Hydrogen in a spherical cavity: local-energy bounds

In atomic units, H = −½∇² − 1/r acts in the 3D continuum region r < 8, with ψ = 0 at r = 8. Bound E, the lowest level with ℓ = 2, from both sides. Levels are counted within that sector.

Bounds, including intermediate ones, are rounded outwards (lower ones down, upper ones up). Gaps and shortfalls come from the printed numbers.

Removing the wall at r = 8 lowers every level, to the Coulomb level n = 2 + 1 = 3, so E ≥ −1²/(2·3²) ≥ −0.05556. A share 0.46 of the kinetic energy holds −1/r above its level n = 3, −(1/18)/0.46. The other 0.54 sees the empty cavity, whose lowest level exceeds 0.2595, so E ≥ 0.54·0.2595 − (1/18)/0.46 ≥ 0.01935. The tangent 1/r ≤ 2/r² + 1/8 turns the empty cavity's Bessel order 5/2 into 3/2. That function's first positive zero exceeds 4.493, so E ≥ 4.493²/128 − 1/8 ≥ 0.03271.

Put r = 8x and write the radial function as r² f(x). On 0 < x < 1,
  Hf = [−x f″ − 6f′ − 16f]/(128x).
The boundary condition is f(1) = 0. If f > 0 inside, E lies between the extremes of the local energy e = Hf/f (Barta). For e to stay finite, f needs f′(0) = −(8/3)f(0) (the cusp) and f″(1) = −6f′(1).

For f = a₀ + a₁x + a₂x² + a₃x³ that means 8a₀ + 3a₁ = 0, a₀ + a₁ + a₂ + a₃ = 0 and 3a₁ + 7a₂ + 12a₃ = 0, so f = 15 − 40x + 36x² − 11x³ = (1 − x)(15 − 25x + 11x²). Then e = (17 − 22x)/(240 − 400x + 176x²), which is least at x = 1 and greatest near x = 0.32, so −0.3125 ≤ E ≤ 0.077.

Degree 4 allows:
  f = (1 − x)(9 − 15x + 9x² − 2x³) = 9 − 24x + 24x² − 11x³ + 2x⁴,
  f′ = −24 + 48x − 33x² + 8x³,
  f″ = 48 − 66x + 24x²,
  128x·Hf = 48x − 120x² + 104x³ − 32x⁴,
  e = (6 − 9x + 4x²)/(144 − 240x + 144x² − 32x³).
Expand both polynomials in x^j(1 − x)^(3 − j):
j | numerator | denominator | ratio
0 | 6 | 144 | 0.0417
1 | 9 | 192 | 0.0469
2 | 4 | 96 | 0.0417
3 | 1 | 16 | 0.0625
The denominators are positive, so f has no other zero and e is a weighted mean of the ratios. Rows 0 and 3, rounded outwards, prove 0.0416 ≤ E ≤ 0.0625.

Degree 7 does better:
  f = (1 − x)(1638 − 2730x + 1572x² − 221x³ − 136x⁴ + 62x⁵ − 8x⁶) = 1638 − 4368x + 4302x² − 1793x³ + 85x⁴ + 198x⁵ − 70x⁶ + 8x⁷,
  f′ = −4368 + 8604x − 5379x² + 340x³ + 990x⁴ − 420x⁵ + 56x⁶,
  f″ = 8604 − 10758x + 1020x² + 3960x³ − 2100x⁴ + 336x⁵,
  128x·Hf = 9660x − 25800x² + 25628x³ − 11260x⁴ + 1452x⁵ + 448x⁶ − 128x⁷,
  e = (2415 − 4035x + 2372x² − 443x³ − 80x⁴ + 32x⁵)/(52416 − 87360x + 50304x² − 7072x³ − 4352x⁴ + 1984x⁵ − 256x⁶).
Expand both polynomials in x^j(1 − x)^(6 − j):
j | numerator | denominator | ratio
0 | 2415 | 52416 | 0.0460737
1 | 10455 | 227136 | 0.0460297
2 | 18422 | 399744 | 0.0460845
3 | 16995 | 368864 | 0.0460739
4 | 8698 | 188896 | 0.0460465
5 | 2346 | 50976 | 0.0460217
6 | 261 | 5664 | 0.0460805
Rows 5 and 2, rounded outwards, prove 0.0460216 ≤ E ≤ 0.0460845. Subdivision sharpens that to 0.0460480 ≤ E ≤ 0.0460806, with e least near x = 0.84.

The next level in the sector is Δ ≈ 0.338 higher. Polynomials fitted to flatten e about a numerical solution's energy, checked exactly, give:
degree | lower | upper | gap/Δ | seconds
5 | 0.0448 | 0.0471 | 0.0068 | 0.008
7 | 0.0460554 | 0.0460612 | 1.7e-5 | 0.009
9 | 0.046058242 | 0.046058253 | 3.3e-8 | 0.01

At E ≈ 0.046058 the eigenfunction's series begins 1 − 2.67x + 2.63x² − 1.10x³ + 0.0570x⁴ + 0.111x⁵, and f/1638 begins 1 − 2.67x + 2.63x² − 1.09x³ + 0.0519x⁴ + 0.121x⁵. The printed f of degree 7 has ⟨r⟩ ≈ 4.803, against 4.803 for the eigenfunction (both uncertified). Its bounds are 9.6e-5 Δ apart, while its mean energy agrees with E to 1e-8 Δ. The comparison bounds fall short of the best upper bound by 0.30 Δ (free atom), 0.079 Δ (shared kinetic energy) and 0.039 Δ (inverse-square tangent).

The sector's lowest level of H + gr² is concave in g, with slope ⟨r²⟩. Local-energy bounds put it above 0.0485050 at g = 0.0001, above 0.0436038 at g = −0.0001 and below 0.0460583 at g = 0. The two chords give 24.467 ≤ ⟨r²⟩ ≤ 24.545.